3-state Potts model on the pyrochlore lattice, with J₁, J₂, J₃′, J₄ and J₅

The infinite pyrochlore lattice has sites (0,0,0), (1,1,0), (1,0,1), (0,1,1), repeated with periods (2,2,0), (2,0,2) and (0,2,2), with metric R² = x² + y² + z². Each site has one of 3 colours s, and H = Σ J δ(sᵢ, sⱼ), counting each pair once, with couplings labelled by symmetry class.

class | R² | example | pairs per site
1 | 2 | (0,0,0) to (1,1,0) | 3
2 | 6 | (0,0,0) to (2,−1,1) | 6
3′ | 8 | (0,0,0) to (2,2,0), a site at its midpoint | 3
4 | 10 | (0,0,0) to (−3,1,0) | 6
5 | 14 | (0,0,0) to (3,2,1) | 12

Bound the ground-state energy per site, E₀, for (J₁, J₂, J₃′, J₄, J₅) = (6, −2, 1, 1, −1), (3, 1, −2, 2, 1) and (4, 2, 2, 1, 1).

With spatial averages P = ⟨δ(sᵢ, sⱼ)⟩, the energy per site is E = 3J₁P₁ + 6J₂P₂ + 3J₃′P₃′ + 6J₄P₄ + 12J₅P₅. An inequality that holds in every state of a small cluster can be averaged over all the cluster's symmetry images. That makes it a linear constraint on these moments in any configuration, periodic or not. Below, a, b, c, … are the values on a cluster's sites, in order, and brackets give the classes of their pairs. Each step adds a constraint that the last optimum violates, and minimizes E again. The steps were picked from a wider search, with the final certificate known.

For (6, −2, 1, 1, −1), E = 18P₁ − 12P₂ + 3P₃′ + 6P₄ − 12P₅. Term by term, E ≥ −24 at the moments (P₁, P₂, P₃′, P₄, P₅) = (0, 1, 0, 0, 1).
On the triangle a (2,1,−1), b (3,−1,0), c (0,0,0) [ab, ac in class 2; bc in 4], weights −1, 1, 1 give ⟨Σ N²⟩ = 3 − 4P₂ + 2P₄ ≥ 1, or L₁ = 1 − 2P₂ + P₄ ≥ 0. Here N is the total weight of the sites of one colour, and 3 integers with a given sum have the least Σ N² when as equal as possible. It was −1 at the last optimum; now linear programming gives E ≥ −18 at (0, 1, 0, 1, 1).
On the triangle a (0,0,0), b (1,1,0), c (3,−2,1) [ab in 1; ac, bc in 5], weights 1, 1, −1 give ⟨Σ N²⟩ = 3 + 2P₁ − 4P₅ ≥ 1, or L₂ = 1 + P₁ − 2P₅ ≥ 0. It was −1; now E ≥ −12 at (0, 1, 0, 1, 1/2).
On (0,0,0), (2,2,0), (3,1,2) [bc in 2; ab in 3′; ac in 5], weights 1, 1, −1 give ⟨Σ N²⟩ = 3 − 2P₂ + 2P₃′ − 2P₅ ≥ 1, or L₃ = 1 − P₂ + P₃′ − P₅ ≥ 0. It was −1/2, but (0, 1/2, 0, 0, 1/2) still reaches −12.
On the regular tetrahedron a (0,0,0), b (1,1,0), c (1,0,1), d (0,1,1) [all pairs in class 1], unit weights give ⟨Σ N²⟩ = 4 + 12P₁ ≥ 4+1+1, or L₄ = −1 + 6P₁ ≥ 0. It was −1; now E ≥ −39/4 at (1/6, 1/2, 1/12, 0, 7/12).
On (3,0,−1), (0,0,0), (2,3,1) [ab in 4; ac, bc in 5], weights 1, 1, −1 give ⟨Σ N²⟩ = 3 + 2P₄ − 4P₅ ≥ 1, or L₅ = 1 + P₄ − 2P₅ ≥ 0. It was −1/6; now E ≥ −19/2 at (1/6, 7/12, 1/6, 1/6, 7/12).
The certificate is E + 19/2 = (9/2)L₁ + 3L₂ + 3L₃ + (5/2)L₄ + (3/2)L₅, in which no term is negative. From above, a search of periodic cells suggests colour 1 at (0,0,0), (2,3,1), (3,1,2), (1,2,3); colour 2 at (1,1,0), (3,2,1), (2,0,2), (0,3,3); otherwise colour 3, with periods (4,0,0), (0,4,0), (0,0,4) (16-site cell). Per cell 8 of 48, 56 of 96, 8 of 48, 16 of 96 and 112 of 192 pairs are alike, which matches the optimum, so E₀ = −19/2.
Relative to the ordering energy (a uniformly random configuration’s energy minus this one’s), 1 + 19/2 = 21/2, the gap went 138%, 81%, 24%, 24%, 2.4%, 0, and dropping one constraint reopens it to 38% (L₁), 24% (L₂), 4.8% (L₃), 24% (L₄) or 2.4% (L₅). For general couplings the multipliers are (−6J₂ − 3J₃′)/2 on L₁, −3J₂ − 3J₃′ − 6J₄ − 6J₅ on L₂, 3J₃′ on L₃, (J₁ + J₂ + J₃′ + 2J₄ + 2J₅)/2 on L₄ and (6J₂ + 3J₃′ + 12J₄)/2 on L₅. Varying J₂ alone, the proof holds for −5/2 ≤ J₂ ≤ −1.

For (3, 1, −2, 2, 1), E = 9P₁ + 6P₂ − 6P₃′ + 12P₄ + 12P₅. With L₁ to L₅, E ≥ −9/2 at (1/6, 0, 1, 0, 0).
On the tetrahedron a (0,0,0), b (−3,1,0), c (−3,0,1), d (0,1,1) [ad, bc in 1; ab, ac, bd, cd in 4], unit weights give ⟨Σ N²⟩ = 4 + 4P₁ + 8P₄ ≥ 4+1+1, or L₆ = −1 + 2P₁ + 4P₄ ≥ 0. It was −2/3; now E ≥ −5/2 at (1/6, 0, 1, 1/6, 0).
On (0,0,0), (−3,1,0), (0,2,2) [ac in 3′; ab in 4; bc in 5], weights −1, 1, 1 give ⟨Σ N²⟩ = 3 − 2P₃′ − 2P₄ + 2P₅ ≥ 1, or L₇ = 1 − P₃′ − P₄ + P₅ ≥ 0. It was −1/6; now E ≥ −3/2 at (1/6, 0, 5/6, 1/6, 0).
On the tetrahedron a (0,0,0), b (2,3,1), c (3,1,2), d (1,2,3) [bc, bd, cd in 2; ab, ac, ad in 5], unit weights give ⟨Σ N²⟩ = 4 + 6P₂ + 6P₅ ≥ 4+1+1, or L₈ = −1 + 3P₂ + 3P₅ ≥ 0. It was −1; now E ≥ 1/2 at (1/6, 1/6, 1, 1/6, 1/6).
The certificate is E − 1/2 = (9/2)L₆ + 6L₇ + 2L₈. Take colour 1 at (1,0,1); colour 2 at (0,1,1); otherwise colour 3, with periods (2,2,0), (2,0,2), (0,2,2) (4-site cell). Per cell 2 of 12, 4 of 24, 12 of 12, 4 of 24 and 8 of 48 pairs are alike, which matches the optimum, so E₀ = 1/2.
Relative to the ordering energy, 11 − 1/2 = 21/2, the gap went 48%, 29%, 19%, 0, and dropping one constraint reopens it to 29% (L₆), 9.5% (L₇) or 19% (L₈). For general couplings the multipliers are (J₁ + J₂ − J₄ − 2J₅)/2 on L₄, (3J₄ + 6J₅ − 3J₂)/2 on L₆, 12J₅ − 6J₂ on L₇, 2J₂ on L₈ and 6J₂ − 3J₃′ − 12J₅ on (1 − P₃′). Varying J₂ alone, the proof holds for 1 ≤ J₂ ≤ 2.

For (4, 2, 2, 1, 1), E = 12P₁ + 12P₂ + 6P₃′ + 6P₄ + 12P₅. With L₁ to L₈, E ≥ 7 at (1/6, 0, 0, 1/6, 1/3).
On a (−1,0,−1), b (−1,−1,0), c (0,0,0), d (1,1,0), e (2,−1,1), f (1,0,1), g (0,2,2), with [ab] for δ(a, b), add these lines, whose means follow the arrows:
  [ab] + [ac] + [bc] + [cd] + [cf] + [df] + [ef] → 7P₁
  [ad] + [bf] + [ce] + [de] + [dg] + [fg] → 6P₂
  [af] + [bd] + [cg] → 3P₃′
  [be] → P₄
  [ae] + [ag] + [bg] + [eg] → 4P₅
Over 3⁷ states the least sum is 5, so L₉ = −5 + 7P₁ + 6P₂ + 3P₃′ + P₄ + 4P₅ ≥ 0. It was −7/3; now E ≥ 121/13 at (11/26, 1/3, 0, 1/26, 0).
On the tetrahedron a (0,0,0), b (−1,3,0), c (1,0,1), d (−2,1,3) [ac in 1; ab in 4; ad, bc, bd, cd in 5], unit weights give ⟨Σ N²⟩ = 4 + 2P₁ + 2P₄ + 8P₅ ≥ 4+1+1, or L₁₀ = −1 + P₁ + P₄ + 4P₅ ≥ 0. It was −7/13; now E ≥ 29/3 at (25/54, 11/54, 0, 1/54, 7/54).
On a (2,1,−1), b (1,2,−1), c (0,0,0), d (3,3,0), e (1,0,1), f (0,1,1), g (3,2,1), k (2,3,1), l (2,0,2), m (3,1,2), o (0,2,2), p (1,3,2), add:
  4[ab] + 2([ef] + [gk] + [lm] + [op]) + [el] + [fo] + [gm] + [kp] → 16P₁
  2([ac] + [ad] + [ae] + [ag] + [bc] + [bd] + [bf] + [bk]) + [em] + [eo] + [fl] + [fp] + [gl] + [gp] + [km] + [ko] → 24P₂
  2([af] + [ak] + [be] + [bg]) + [cl] + [co] + [dm] + [dp] → 12P₃′
  2([al] + [am] + [bo] + [bp]) + [ep] + [fm] + [go] + [kl] → 12P₄
  2([ao] + [ap] + [bl] + [bm] + [cg] + [ck] + [de] + [df]) + [cm] + [cp] + [dl] + [do] → 20P₅
Over 3¹² states the least sum is 20, so L₁₁ = −5 + 4P₁ + 6P₂ + 3P₃′ + 3P₄ + 5P₅ ≥ 0. It was −11/9; now E ≥ 11 at (1/6, 1/6, 2/3, 1/6, 1/6).
On the sites of L₁₁, add:
  4[ab] + 2([el] + [fo] + [gm] + [kp]) + [ce] + [cf] + [dg] + [dk] + [lm] + [op] → 18P₁
  2([ac] + [ad] + [bc] + [bd]) + [ae] + [ag] + [bf] + [bk] → 12P₂
  [af] + [ak] + [be] + [bg] + [cl] + [co] + [dm] + [dp] → 8P₃′
  2([al] + [am] + [bo] + [bp] + [ek] + [ep] + [fg] + [fm] + [go] + [kl] + [lp] + [mo]) → 24P₄
  2([ao] + [ap] + [bl] + [bm] + [cm] + [cp] + [dl] + [do]) + [cg] + [ck] + [de] + [df] → 20P₅
Over 3¹² states the least sum is 18, so L₁₂ = −9 + 9P₁ + 6P₂ + 4P₃′ + 12P₄ + 10P₅ ≥ 0. It was −1/6; now E ≥ 1136/103 at (55/309, 18/103, 194/309, 58/309, 49/309).
On the sites of L₁₁, add:
  2([ab] + [lm] + [op]) + [ce] + [cf] + [dg] + [dk] + [el] + [fo] + [gm] + [kp] → 14P₁
  2([ac] + [ad] + [ae] + [ag] + [bc] + [bd] + [bf] + [bk]) + [eo] + [fl] + [gp] + [km] → 20P₂
  [af] + [ak] + [be] + [bg] + [cl] + [co] + [dm] + [dp] → 8P₃′
  2([ep] + [fm] + [go] + [kl]) + [al] + [am] + [bo] + [bp] + [ek] + [fg] + [lp] + [mo] → 16P₄
  3([ao] + [ap] + [bl] + [bm]) + 2([cm] + [cp] + [dl] + [do]) + [cg] + [ck] + [de] + [df] → 24P₅
Over 3¹² states the least sum is 18, so L₁₃ = −9 + 7P₁ + 10P₂ + 4P₃′ + 8P₄ + 12P₅ ≥ 0. It was −28/309; now E ≥ 276/25 at (41/225, 47/225, 124/225, 44/225, 7/45).
The certificate is E − 276/25 = (24/25)L₉ + (12/25)L₁₀ + (18/25)L₁₁ + (3/25)L₁₂ + (3/25)L₁₃. Take colour 1 at (1,0,1), (1,4,1); colour 2 at (0,0,0), (1,1,0), (0,4,0); otherwise colour 3, with periods (2,0,2), (0,2,2), (2,2,−4) (8-site cell). Per cell 4 of 24, 8 of 48, 18 of 24, 8 of 48 and 16 of 96 pairs are alike, and the moments are (1/6, 1/6, 3/4, 1/6, 1/6), so 276/25 ≤ E₀ ≤ 23/2. The gap, (24/25)·(1/4) + (18/25)·(1/4) + (3/25)·(1/6) + (3/25)·(1/6) = 23/50, comes from L₉ = 1/4, L₁₁ = 1/4, L₁₂ = 1/6 and L₁₃ = 1/6. The search did not close it.
Relative to the ordering energy, 16 − 23/2 = 9/2, the gap went 100%, 49%, 41%, 11%, 10%, 10%, and dropping one constraint widens it to 18% (L₉), 16% (L₁₀), 16% (L₁₁) or 11% (L₁₂). Dropping another loses only 0.24% (L₁₃) of that energy. The simpler choice of colour 1 at (1,0,1); colour 2 at (0,1,1); otherwise colour 3, with periods (2,2,0), (2,0,2), (0,2,2) (4-site cell) has moments (1/6, 1/6, 1, 1/6, 1/6), so the certificate's nonzero terms are L₉ = 1, L₁₁ = 1, L₁₂ = 7/6 and L₁₃ = 7/6, and it lies (24/25)·1 + (18/25)·1 + (3/25)·(7/6) + (3/25)·(7/6) = 49/25 above the lower bound.

The searches whose results were kept took 1 s.